A moment hierarchy for spins 1/2 on a 20-site fragment of the simple cubic lattice

All 20 sites have spin s = 1/2. H = Σ J Sᵢ·Sⱼ over 32 bonds:
J = 1 on 1–3, 1–11, 2–5, 2–12, 3–4, 3–6, 3–13, 4–5, 4–7, 4–14, 5–8, 5–15, 6–7, 6–9, 6–16, 7–8, 7–17, 8–10, 8–18, 9–19, 10–20, 11–13, 12–15, 13–14, 13–16, 14–15, 14–17, 15–18, 16–17, 16–19, 17–18, 18–20
It has 1,048,576 states and 8 site symmetries. Enclose its ground-state energy E₀.

Bounds are rounded outwards (lower ones down, upper ones up). Gaps and percentages come from the printed bounds.

Luttinger–Tisza. As a matrix, J + diag(μ) ⪰ 0 for μ = 2 on {1,2,9,10,11,12,19,20} and 4 on {3…8,13…18}. Then H + ½Σ μSᵢ² is a sum of squares, and E₀ ≥ −½Σ μ s(s+1) = −½(8×2×0.75 + 12×4×0.75) ≥ −24.000. With s² instead, unentangled states have ⟨H⟩ ≥ −8.000.

Or split H into solvable pieces and their symmetry images, and add up the minima. S(A) sums the spins on the sites A:
  0.5 S₃·S(1,4,6,13) ≥ −0.5×(1/2)×(2 + 1) = −0.75 [8 images]
  0.5 S₄·S(3,5,7,14) ≥ −0.5×(1/2)×(2 + 1) = −0.75; likewise S₇·S(4,6,8,17), S₁₄·S(4,13,15,17) and S₁₇·S(7,14,16,18)
  0.5 S₁·S(3,11) ≥ −0.5×(1/2)×(1 + 1) = −0.5 [8 images]
Pairs in several pieces get their full J: 2×0.5 = 1 on 1–3, 1–11, 3–4, 3–6, 3–13, 4–7, 4–14 (and pairs equivalent by symmetry). So E₀ ≥ −8×0.75 − 4×0.75 − 8×0.5 = −13. Luttinger–Tisza's optimum would make 0.5 S₃·S(1,4,6,13) ≈ −1.50, below its minimum.

Singlets on 1–11, 2–12, 3–13, 4–14, 5–15, 6–16, 7–17, 8–18, 9–19, 10–20 give E₀ ≤ −10×0.75 = −7.5.

Matrix-product states of spin 0 keeping 10, 30 and 100 multiplets (1 s) certify E₀ ≤ −11.908, −11.918 and −11.918. From below, minimize ⟨H⟩ over moments that obey ⟨O†O⟩ ≥ 0 for O in a growing span of operators, and two commutator conditions that any ground state meets. Quadratics are Sᵢ·Sⱼ, Sᵢ×Sⱼ and the symmetric traceless tensors SᵢᵃSⱼᵇ. Gaps are relative to the best trial energy, −11.918:
  the identity and the 20 spins, which is Luttinger–Tisza with the best μ (33 moments, <0.1 s): E₀ ≥ −24.000, gap 101%
  + quadratics on the 32 bonds (234 moments, 0.2 s): E₀ ≥ −12.321, gap 3.4%
  + quadratics on 82 pairs within distance 2 (930 moments, 1 s): E₀ ≥ −12.161, gap 2.0%
  + quadratics on all 190 pairs (1968 moments, 10 s): E₀ ≥ −12.059, gap 1.2%
  + ⟨[H, Sᵢ·Sⱼ×Sₖ]⟩ = 0 (1968 moments, 8 s): E₀ ≥ −12.030, gap 0.94%
  + ⟨[O†, [H, O]]⟩ ≥ 0 (1968 moments, 32 s): E₀ ≥ −11.992, gap 0.62%
  + Sᵢ(Sⱼ·Sₖ) and Sᵢ·Sⱼ×Sₖ on connected sites (5333 moments, 110 s): E₀ ≥ −11.940, gap 0.18%
So −0.5970 ≤ E₀/20 ≤ −0.5959. Entanglement gains at least −8 + 11.918 = 3.918, and the enclosure's width, 0.022, is 0.56% of that.

The quadratics gain 11.941 in reaching −12.059. That bound falls to −12.129 (under 1% of the gain lost) without Sᵢ·Sⱼ, falls to −12.106 (under 1% of the gain lost) without Sᵢ×Sⱼ and falls to −12.064 (under 1% of the gain lost) without the tensors.

Uncertified mean ⟨Sᵢ·Sⱼ⟩ in the last relaxation (trial state in brackets), for 52 of the 190 pairs:
  distance 1: −0.365 (−0.366) on 8 pairs like 1–3, −0.571 (−0.570) on 4 pairs like 1–11, −0.312 (−0.311) on 8 pairs like 3–4, −0.309 (−0.308) on 4 pairs like 3–6, −0.382 (−0.381) on 4 pairs like 3–13, −0.359 (−0.356) on 2 pairs like 4–7, −0.379 (−0.379) on 2 pairs like 4–14
  distance 2: 0.152 (0.152) on 8 pairs like 1–4
  distance 3: −0.105 (−0.105) on 8 pairs like 1–5
  distance 4: 0.075 (0.076) on 4 pairs like 1–2
The pieces' gap of 9.1% arises as the trial state's unrounded correlations give 0.5 S₃·S(1,4,6,13) ≈ −0.68 against −0.75, 0.5 S₄·S(3,5,7,14) ≈ −0.68 against −0.75 and 0.5 S₁·S(3,11) ≈ −0.47 against −0.5.

With ⟨H⟩ at most the trial energy, quadratics and commutators certify that in any ground state ⟨Sᵢ·Sⱼ⟩, averaged over the 4 pairs like 3–6, is in [−0.358, −0.252], below the unentangled limit −0.25. Likewise S(S+1) ≤ 0.6, so the total spin is 0. As no loop is frustrated, Lieb–Mattis agrees.